Exact dimer ground states of a spin-(1, 1, ½, ½, ½) chain with two dimers and a lone spin per cell

Each cell n ∈ ℤ has spins aₙ, bₙ, cₙ, dₙ and fₙ of lengths 1, 1, ½, ½ and ½ (ħ = 1), in that order. With Tₙ = aₙ + bₙ and Uₙ = cₙ + dₙ,

H = D + λV, D = Σₙ [0.5 Tₙ² + 0.5 Uₙ²], V = Σₙ [fₙ·Tₙ₊₁ + 2 aₙ·Uₙ + fₙ·Uₙ].

Singlets on these dimers have energy 0. Bracket the range −λ₋ ≤ λ ≤ λ₊ in which no state is lower.

Bounds are rounded outwards (lower ones down, upper ones up), but values after ≈ are rounded to the nearest. Percentages come from the printed bounds.

If C is a spin, or a sum of spins, outside a dimer of total spin T, and has length at most ℓ, then −r T²/2 ≤ C·T ≤ ℓ T²/2, with r = 1 for ℓ = ½ and ℓ + 1 otherwise, the triplet being the worst case. H ≥ 0 as long as each dimer's term in D pays for its terms in λV.

For λ > 0, the terms of V, grouped by dimer, obey fₙ₋₁·Tₙ ≥ −Tₙ²/2 and (aₙ + fₙ)·Uₙ + aₙ·Uₙ ≥ −(5/2 + 2) Uₙ²/2, so λ₊ ≥ 2/9. H is also the sum of the translates of

0.5 T₂² + 0.5 U₂² + λ[f₁·T₂ + 2 a₂·U₂ + f₂·U₂],

which on f₁…f₂ first turns negative at |λ| = 0.3525 for total spin 0, 0.3913 for 1, 0.5795 for 2 and 3.0018 for 3 (and no sooner for any other), so λ₊ ≥ 0.352.

Any state with ⟨λV⟩ < 0 wins once |λ| > ⟨D⟩/|⟨V⟩|. Trial states that gained little or nothing are left out. As a product state that repeats every two cells, couple a₁ with b₁ to a singlet, so that ⟨a₁·b₁⟩ = −2; couple c₁ with d₁ to a singlet, so that ⟨c₁·d₁⟩ = −3/4; likewise d₂ with f₂; couple b₂ + c₂ (spin 3/2) with a₂ to total spin ½, pointing down, so that ⟨a₂·b₂⟩ = −5/3, ⟨a₂·c₂⟩ = −5/6, ⟨bᶻ₂⟩ = −5/9, ⟨cᶻ₂⟩ = −5/18 and ⟨aᶻ₂⟩ = 1/3; point f₁ up. Per cell this has ⟨D⟩ = 13/24 and ⟨V⟩ = −91/72, so λ₊ ≤ 3/7 ≈ 0.4286. The best state of a finite run, with singlets and unpolarized lone spins elsewhere, gives λ₊ ≤ 0.3846 on a₁…f₁ (total spin ½) and 0.3525 on f₁…f₂ (0). Sharing each term among its copies in a cluster, equally or optimally, gives these lower bounds on λ₊:

best cluster tried of each length | equal shares | optimized | short of 0.3525 by | time
f₁…f₂ | 0.3524 | 0.3524 | 0.028% | 0.02 s

So 0.3524 ≤ λ₊ ≤ 0.3525. The lower bound comes from the row f₁…f₂, and the upper from the finite run f₁…f₂, by separate certificates that are not printed.

For λ < 0, the terms of −V, grouped by dimer, obey −fₙ₋₁·Tₙ ≥ −(1/2) Tₙ²/2 and −(aₙ + fₙ)·Uₙ − aₙ·Uₙ ≥ −(3/2 + 1) Uₙ²/2, so λ₋ ≥ 2/5. H is also the sum of the translates of

0.5 T₂² + 0.5 U₂² + λ[f₁·T₂ + 2 a₂·U₂ + f₂·U₂],

which on f₁…f₂ first turns negative at |λ| = 0.5682 for total spin 1, 0.5321 for 2, 0.7688 for 3 and 1.1429 for 4 (and no sooner for any other), so λ₋ ≥ 0.532.

As a product state that repeats every cell, couple a₁ + c₁ (spin 3/2) with b₁ to total spin ½, pointing up, so that ⟨a₁·b₁⟩ = −5/3, ⟨b₁·c₁⟩ = −5/6, ⟨aᶻ₁⟩ = 5/9, ⟨cᶻ₁⟩ = 5/18 and ⟨bᶻ₁⟩ = −1/3; point d₁, f₁ up. Per cell this has ⟨D⟩ = 11/9 and ⟨V⟩ = 37/18, so λ₋ ≤ 22/37 ≈ 0.5946. Finite runs give λ₋ ≤ 0.5542 on a₁…f₁ (total spin 3/2) and 0.5321 on f₁…f₂ (2). Optimally weighted clusters of up to 6 spins add nothing visible to 0.532. So 0.532 ≤ λ₋ ≤ 0.5321. The upper bound comes from the finite run f₁…f₂, by a separate certificate that is not printed.